Contact forces on a line: energy bounds for AAABBB with masses 1 : 1

Particles on a continuous line, at zero total momentum, have H = Σpᵢ²/2mᵢ − Σgᵢⱼ δ(xᵢ − xⱼ), with ħ = 1, masses m_A = 1 and m_B = 1, and couplings g_AA = −1, g_AB = 1 and g_BB = 0. Like particles are bosons. Bound the bottom E of the spectrum of AAABBB, and test its stability.

Bounds given as decimals are rounded outwards (lower ones down, upper ones up), and decimal values of ε down. Percentages come from the printed numbers.

Pairs. If the kinetic energy is shared out as Σaᵢⱼpᵢⱼ², with pᵢⱼ conjugate to xᵢ − xⱼ, each attractive pair contributes at least −g²/4a. With μ the reduced mass, the naive a = 1/(10μ) drops the pairs' overall motion, and Hall and Post's a = (mᵢ + mⱼ)/(2μΣm) does not. Their optimized version also mixes spectators' momenta into each pᵢⱼ (particles are numbered alphabetically). Percentages are gaps to the best upper bound, relative to its size.
The attractive pairs AB get a = 1/5 and E ≥ 9 × (−5/4) = −45/4 (443%), or a = 1/3 and E ≥ 9 × (−3/4) = −27/4 (226%). With p₁₄ = (p₁ − p₄)/2 − (2/37)(p₂ + p₃) + (2/37)(p₅ + p₆), the shares can be a = 0.5426, rounded down, and E ≥ −4.147 (100%).

Orderings. Cut space into the orderings of the particles, and split each contact's g into shares y and y′ for the two orderings that meet there. In one ordering, give the particles numbers u that step up by y from left to right. Completing the squares |∂ᵢΨ + 2mᵢuᵢΨ|², with Σmu shifted to 0, absorbs those shares and leaves the energy ε = −2[Σmu² − (Σmu)²/Σm], so E ≥ min ε. One choice is y = g/2. Another is Barta's, 2mᵢuᵢ = −∂ᵢ ln ψ for ψ = exp(−Σκᵢⱼ|xᵢ − xⱼ|) with κ = μg, and then ε is ψ's local energy. Mirror images are counted together.
Here κ = −1/2 (AA), 1/2 (AB) and 0 (BB).
ordering | ε for y = g/2 | 2mu from ψ | its ε
AAABBB | −1 | −1/2, −3/2, −5/2, 3/2, 3/2, 3/2 | −31/4
AABABB | −11/3 | −1/2, −3/2, 1/2, −3/2, 3/2, 3/2 | −19/4
AABBAB | −8/3 | −1/2, −3/2, 1/2, 1/2, −1/2, 3/2 | −11/4
AABBBA | −1 | −1/2, −3/2, 1/2, 1/2, 1/2, 1/2 | −7/4
ABAABB | −5/3 | −1/2, −1/2, −1/2, −3/2, 3/2, 3/2 | −15/4
ABABAB | −35/4 | −1/2, −1/2, −1/2, 1/2, −1/2, 3/2 | −7/4
ABABBA | −65/12 | −1/2, −1/2, −1/2, 1/2, 1/2, 1/2 | −3/4
ABBAAB | −17/12 | −1/2, −1/2, −1/2, 1/2, −1/2, 3/2 | −7/4
BAAABB | −1 | −3/2, 1/2, −1/2, −3/2, 3/2, 3/2 | −19/4
BAABAB | −41/12 | −3/2, 1/2, −1/2, 1/2, −1/2, 3/2 | −11/4
Halving is limited by ABABAB, where u = (0, 1/2, 1, 3/2, 2, 5/2) and E ≥ −2[55/4 − (15/2)²/6] = −35/4 (323%). Barta's choice is limited by AAABBB, and gives E ≥ −31/4 (274%).

Best shares. Maximizing min ε, with y + y′ ≥ g at each contact, is a convex problem, whose solution is rounded here. The last column compares its multipliers with the orderings' probabilities in the best one-term trial state, each rounded so that they add up to 1.
ordering | y | ε | probability
AAABBB | −0.3, −0.5, 1.17, 0, 0 | −2.282 | 0.071 / 0.024
AABABB | −0.5, 0.59, −0.17, 0.8, 0 | −2.302 | 0.089 / 0.048
AABBAB | −0.5, 0.77, 0, 0.2, 0.47 | −2.300 | 0.107 / 0.088
AABBBA | −0.5, 0.9, 0, 0, 0.53 | −2.305 | 0.114 / 0.135
ABAABB | 0.14, 0.41, −0.5, 0.98, 0 | −2.280 | 0.091 / 0.075
ABABAB | 0.2, 0.23, 0.31, 0.02, 0.59 | −2.309 | 0.110 / 0.139
ABABBA | 0.27, 0.1, 0.5, 0, 0.41 | −2.259 | 0.124 / 0.212
ABBAAB | 0.36, 0, 0.69, −0.5, 0.73 | −2.286 | 0.112 / 0.139
BAAABB | 0.86, −0.5, −0.5, 1.05, 0 | −2.287 | 0.088 / 0.049
BAABAB | 0.8, −0.5, 0.5, −0.05, 0.64 | −2.289 | 0.094 / 0.091
So E ≥ −2.309, and with six decimals in y, E ≥ −2.290 (11%, 0.1 s).

Upper bounds. The state exp(−Σ c × gap between neighbours) is continuous if each rate c depends only on the two groups that the gap separates, and an ordering then has weight Π1/c, as does its mirror image.
Barta's ψ has c = 1/2 (A|AABBB), 3/2 (B|AAABB), 2 (AA|ABBB), 1 (AB|AABB), 3 (BB|AAAB), 9/2 (AAA|BBB) and 3/2 (AAB|ABB), and the weighted mean of its ε gives E ≤ −41/24. Rates (0.92, 1.4, 2.2, 1.4, 2.6, 3.7, 1.9) give −2.029, and a sum of six such terms gives −2.071 (6.1 s).

Result. The same method bounds the fragments, whose energies are the break-up thresholds. For the whole cluster, −2.290 ≤ E ≤ −2.071. The thresholds obey E(AABBB) ≥ −1.656, E(AAABB) ≥ −1.309, E(AABB) + E(AB) ≥ −1.232 and E(ABB) + E(AAB) ≥ −0.981, and the rest are no lower than the last, so AAABBB is stable by at least 0.41.